Ground-state phase diagram of the 3-state Potts model on the body-centred tetragonal lattice

The infinite body-centred tetragonal lattice consists of the integer points (x, y, z) with all three coordinates even or all odd, with metric R² = x² + y² + 3z². Each site has one of 3 colours s, and H = Σ J δ(sᵢ, sⱼ), counting each pair once, with couplings labelled by symmetry class.

class | R² | example | pairs per site
1 | 4 | (0,0,0) to (2,0,0) | 2
2 | 5 | (0,0,0) to (1,1,1) | 4
6 | 16 | (0,0,0) to (2,0,2), Δz = ±2 | 4

Bound the ground-state energy per site, E₀, for all real J₁, J₂ and J₆.

With spatial averages P = ⟨δ(sᵢ, sⱼ)⟩, the energy per site is E = 2J₁P₁ + 4J₂P₂ + 4J₆P₆. An inequality that holds in every state of a small cluster can be averaged over all the cluster's symmetry images. That makes it a linear constraint on these moments in any configuration, periodic or not. Below, a, b, c, … are the values on a cluster's sites, in order, and brackets give the classes of their pairs.

On the triangle a (0,0,0), b (1,1,1), c (2,0,2) [ab, bc in class 2; ac in 6], weights 1, −1, 1 give ⟨Σ N²⟩ = 3 − 4P₂ + 2P₆ ≥ 1, or L₁ = 1 − 2P₂ + P₆ ≥ 0. Here N is the total weight of the sites of one colour, and 3 integers with a given sum have the least Σ N² when as equal as possible.
On the triangle a (0,0,0), b (2,0,0), c (1,1,1) [ab in 1; ac, bc in 2], weights 1, 1, −1 give ⟨Σ N²⟩ = 3 + 2P₁ − 4P₂ ≥ 1, or L₂ = 1 + P₁ − 2P₂ ≥ 0.
On the rhombus a (1,−1,−1), b (0,0,0), c (2,0,0), d (1,1,1) [bc in 1; ab, ac, bd, cd in 2; ad in 6], unit weights give ⟨Σ N²⟩ = 4 + 2P₁ + 8P₂ + 2P₆ ≥ 4+1+1, or L₃ = −1 + P₁ + 4P₂ + P₆ ≥ 0.
On the tetrahedron a (0,0,0), b (2,0,0), c (1,−1,1), d (1,1,1) [ab, cd in 1; ac, ad, bc, bd in 2], unit weights give ⟨Σ N²⟩ = 4 + 4P₁ + 8P₂ ≥ 4+1+1, or L₄ = −1 + 2P₁ + 4P₂ ≥ 0.

These, with the obvious P₁ ≥ 0, 1 − P₁ ≥ 0, P₂ ≥ 0, P₆ ≥ 0 and 1 − P₆ ≥ 0, enclose a polytope with 10 vertices. As E is linear, its least value at a vertex bounds E₀ from below.

vertex | k with Lₖ = 0 | P₁ | P₂ | P₆ | E
I | 1, 2 | 1 | 1 | 1 | 2J₁ + 4J₂ + 4J₆
II | – | 1 | 0 | 1 | 2J₁ + 4J₆
III | 1, 2 | 0 | 1/2 | 0 | 2J₂
IV | 3 | 1 | 0 | 0 | 2J₁
V | 3, 4 | 1/2 | 0 | 1/2 | J₁ + 2J₆
VI | 1 | 1 | 1/2 | 0 | 2J₁ + 2J₂
VII | 4 | 1/2 | 0 | 1 | J₁ + 4J₆
VIII | 2 | 0 | 1/2 | 1 | 2J₂ + 4J₆
IX | 4 | 0 | 1/4 | 1 | J₂ + 4J₆
X | 3, 4 | 0 | 1/4 | 0 | J₂

Periodic structures realize these:
I: colour 1 everywhere.
II: colour 1 where x ≡ 0 mod 2; otherwise colour 2 (2-site cell).
III: colour 1 where x − y ≡ 0 mod 4; otherwise colour 2 (2-site cell).
IV: colour 1 where z ≡ 0 mod 3; colour 2 for 1; otherwise colour 3 (3-site cell).
V: colour 1 where y ≡ 0 mod 3; colour 2 for 1; otherwise colour 3 (3-site cell).
VI: colour 1 where z ≡ 0, 1 mod 4; otherwise colour 2 (4-site cell).
VII: colour 1 where x + y + z ≡ 0 mod 4; colour 2 for 2; otherwise colour 3 (4-site cell).
VIII: colour 1 where x + y + z ≡ 0, 1 mod 4; otherwise colour 2 (4-site cell).
IX: colour 1 where x + y + z ≡ 0 mod 4; colour 2 for 1; otherwise colour 3 (4-site cell).
X: colour 1 at (0,0,0); colour 2 at (1,3,1); otherwise colour 3, with periods (2,2,0), (2,−2,0), (0,0,2) (4-site cell).

As all 10 are realized, the bound is always exact. A realized vertex is a ground state wherever no adjacent vertex (in brackets) is lower, for example:
IV: J₆ ≥ 0 (II), 2J₆ ≥ J₁ (V), J₂ ≥ 0 (VI), J₂ ≥ 2J₁ (X).
V: J₁ ≥ 2J₆ (IV), J₆ ≥ 0 (VII), J₂ ≥ J₁ + 2J₆ (X).
VI: J₂ + 2J₆ ≥ 0 (I), J₁ ≤ 0 (III), J₂ ≤ 0 (IV).
VII: J₁ ≥ 0 (II), J₆ ≤ 0 (V), J₂ ≥ J₁ (IX).
VIII: J₁ + J₂ ≥ 0 (I), J₆ ≤ 0 (III), J₂ ≤ 0 (IX).
IX: J₁ ≥ J₂ (VII), J₂ ≥ 0 (VIII), J₆ ≤ 0 (X).
X: J₂ ≥ 0 (III), 2J₁ ≥ J₂ (IV), J₁ + 2J₆ ≥ J₂ (V), J₆ ≥ 0 (IX).

The last table starts from the box in which each moment has its own range, and admits the Lₖ by cluster size. It counts the region's vertices and those that a structure realizes. The searches whose results were kept took 0.3 s.

inequalities | vertices | realized | relative volume
none | 8 | 3 | 1.68
up to 3 sites | 8 | 6 | 1.12
up to 4 sites | 10 | 10 | 1.00